Relaxation rate of a facilitated spin chain with a softened constraint

In equilibrium the sites of an infinite chain independently hold 0 or 1, with probabilities 1/2 and 1/2. Site i is redrawn at rate 1 if at least one of the sets {i + 1, i + 2}, {i + 1, i + 3} and {i + 2, i + 3} holds only 1's, and at rate 1/20 otherwise. Bound the generator's gap Δ.

All bounds are rounded outwards (lower ones down, upper ones up). The percentage width comes from the printed bounds, as does the percentage after “at least”, which is rounded down.

Minus the generator is H = Σhᵢ, where hᵢ = g(1 − average over site i), and the rate g depends on the context, which is written with a dot for that site. Comparison with independent sites gives Δ ≥ 1/20.

On 2 free sites (in parentheses) between fixed ones, the nonzero blocks of H are
(00,01,10,11)000 (and 1 more with this spectrum): [[2,−1,−1,0], [−1,2,0,−1], [−1,0,2,−1], [0,−1,−1,2]]/40, eigenvalues 0, 1/20 (×2), 1/10
(00,01,10,11)010 (and 1 more with this spectrum): [[2,−1,−1,0], [−1,21,0,−20], [−1,0,2,−1], [0,−20,−1,21]]/40, characteristic polynomial x(20x − 1)(800x² − 880x + 61), eigenvalues 0, 1/20, (22 − √362)/40, (22 + √362)/40
(00,01,10,11)011 (and 1 more with this spectrum): [[21,−20,−1,0], [−20,40,0,−20], [−1,0,21,−20], [0,−20,−20,40]]/40, characteristic polynomial x(x − 1)(40x² − 82x + 23), eigenvalues 0, (41 − √761)/40, 1, (41 + √761)/40
(00,01,10,11)110 (and 1 more with this spectrum): [[2,−1,−1,0], [−1,2,0,−1], [−1,0,2,−1], [0,−1,−1,2]]/2, eigenvalues 0, 1 (×2), 2

On 3 free sites, the slowest blocks of H are
(000,001,010,011,100,101,110,111)000 (and 1 more with this spectrum): [[3,−1,−1,0,−1,0,0,0], [−1,3,0,−1,0,−1,0,0], [−1,0,3,−1,0,0,−1,0], [0,−1,−1,22,0,0,0,−20], [−1,0,0,0,3,−1,−1,0], [0,−1,0,0,−1,3,0,−1], [0,0,−1,0,−1,0,3,−1], [0,0,0,−20,0,−1,−1,22]]/40, characteristic polynomial x(20x − 1)²(10x − 1)²(3200x³ − 4000x² + 696x − 29), eigenvalues 0, 1/20 (×2), 0.0640, 1/10 (×2), 0.135, …
(000,001,010,011,100,101,110,111)010: [[3,−1,−1,0,−1,0,0,0], [−1,22,0,−20,0,−1,0,0], [−1,0,3,−1,0,0,−1,0], [0,−20,−1,41,0,0,0,−20], [−1,0,0,0,3,−1,−1,0], [0,−1,0,0,−1,22,0,−20], [0,0,−1,0,−1,0,3,−1], [0,0,0,−20,0,−20,−1,41]]/40, eigenvalues 0, 1/20, 0.0731, (22 − √362)/40, 0.124, …

Upper bounds. A test function Σₓe^(ikx)uₓ gives Δ ≤ f/S, its Dirichlet form over its variance, per site. Below, [w] is 1 where the string w occurs and 0 elsewhere. For u = [00000] at k = 0, f sums probability × rate × |change|² over one direction of each move that contributes: 0000(1→0)0000 1/512 × 1/40 × 25; 0000(1→0)0001 1/512 × 1/40 × 16; 0000(1→0)001 1/256 × 1/40 × 9; 0000(1→0)010 1/256 × 1/40 × 4; 0000(1→0)011 1/256 × 1/2 × 4; 0000(1→0)100 1/256 × 1/40 × 1; 0000(1→0)101 1/256 × 1/2 × 1; 0000(1→0)11 1/128 × 1/2 × 1; 1000(1→0)0000 1/512 × 1/40 × 16; 1000(1→0)0001 1/512 × 1/40 × 9; 1000(1→0)001 1/256 × 1/40 × 4; 1000(1→0)010 1/256 × 1/40 × 1; 1000(1→0)011 1/256 × 1/2 × 1; 100(1→0)0000 1/256 × 1/40 × 9; 100(1→0)0001 1/256 × 1/40 × 4; 100(1→0)001 1/128 × 1/40 × 1; 10(1→0)0000 1/128 × 1/40 × 4; 10(1→0)0001 1/128 × 1/40 × 1; 1(1→0)0000 1/64 × 1/40 × 1. S is the Fourier sum of the covariances at all distances. The best few distinct bounds from each length of string, with k the best multiple of π/2 or π/3 for each u:
u | mean | covariance at distance 0, 1, … | k | S | f | Δ ≤
[0] | 1/2 | 1/4 | 0 | 1/4 | 21/160 | 21/40
[00] | 1/4 | 3/16, 1/16 | 0 | 5/16 | 11/80 | 11/25
[01] | 1/4 | 3/16, −1/16 | π | 5/16 | 41/160 | 41/50
[000] | 1/8 | 7/64, 3/64, 1/64 | 0 | 15/64 | 49/640 | 49/150
[100] | 1/8 | 7/64, −1/64, −1/64 | π/2 | 9/64 | 71/1280 | 71/180
[0000] | 1/16 | 15/256, 7/256, 3/256, 1/256 | 0 | 37/256 | 109/2560 | 109/370
[00000] | 1/32 | 31/1024, 15/1024, 7/1024, 3/1024, … | 0 | 83/1024 | 241/10240 | 241/830
[000000] | 1/64 | 63/4096, 31/4096, 15/4096, 7/4096, … | 0 | 177/4096 | 529/40960 | 0.299
Optimizing u on 2, 3, 7, 9 sites (2, 4, 64, 256 parameters, 0.4 s) gives Δ ≤ 0.434, 0.313, 0.194, 0.182.

Lower bounds. Let εₘ be the least nonzero level of m consecutive terms with the worst fixed boundary. Terms more than 3 apart commute, so their products are ≥ 0, and ‖h‖ ≤ 1. Squaring the block and adding its translates, as Knabe did, then gives Δ ≥ (mεₘ − 3²)/(m − 3), which no length below makes positive. More flexibly, a semidefinite program makes Σᵢⱼhᵢhⱼ/(m − |i − j|) − γΣhᵢ/m + Y⊗1 − 1⊗Y ≥ 0 on the block, where Y acts on the excited states of m − 1 terms, within each class of strings that they connect. Over all translates Y cancels and only distant products are missing, so H² ≥ γH and Δ ≥ γ.
m | largest matrix | εₘ ≥ | that boundary | unknowns in Y | γ | seconds
4 | 16 | 1/20 | …000 | 224 | fails (≈ −0.12) | 0.05
5 | 32 | 1/20 | …000 | 960 | 0.0373 | 0.5
6 | 64 | 1/20 | …000 | 3968 | 0.105 | 10
7 | 128 | 0.049999 | …000 | – | not run | 0.06
8 | 256 | 0.049999 | …000 | – | not run | 0.3

What mattered at m = 5. Each version of that inequality is limited by a worst block state (uncertified), whose products at distance 0, 1, … add up to about the best γ, in units of its energy. With Y = 0 it has ≈0, 54, 11, 7, 28% of its energy on successive terms, whereas Y forces equal shares.
version | % of its energy in the leading contexts | products by distance | γ
Y = 0 | ·011: 55, ·101: 12, ·010: 8, ·110: 7, the rest: 18 | 0.782, 0.200, −0.477, −0.900, ≈0 | none
no products beyond distance 3 | ·011: 22, ·101: 20, ·000: 15, ·110: 11, the rest: 32 | 0.628, −0.093, −0.194, −0.393 | none
full | ·011: 23, ·101: 21, ·000: 14, ·100: 10, the rest: 32 | 0.6333, −0.0729, −0.1962, −0.3725, 0.0458 | 0.0373

So 0.105 ≤ Δ ≤ 0.182, a width of 42% of the upper bound. The level ε₈ ≤ 0.050001, with ≈0, ≈0, ≈0, ≈0, ≈0, ≈0, 33, 67% of its energy on successive terms (averaged over its degenerate states), lies at least 52% below Δ: the ends put it inside the bulk gap.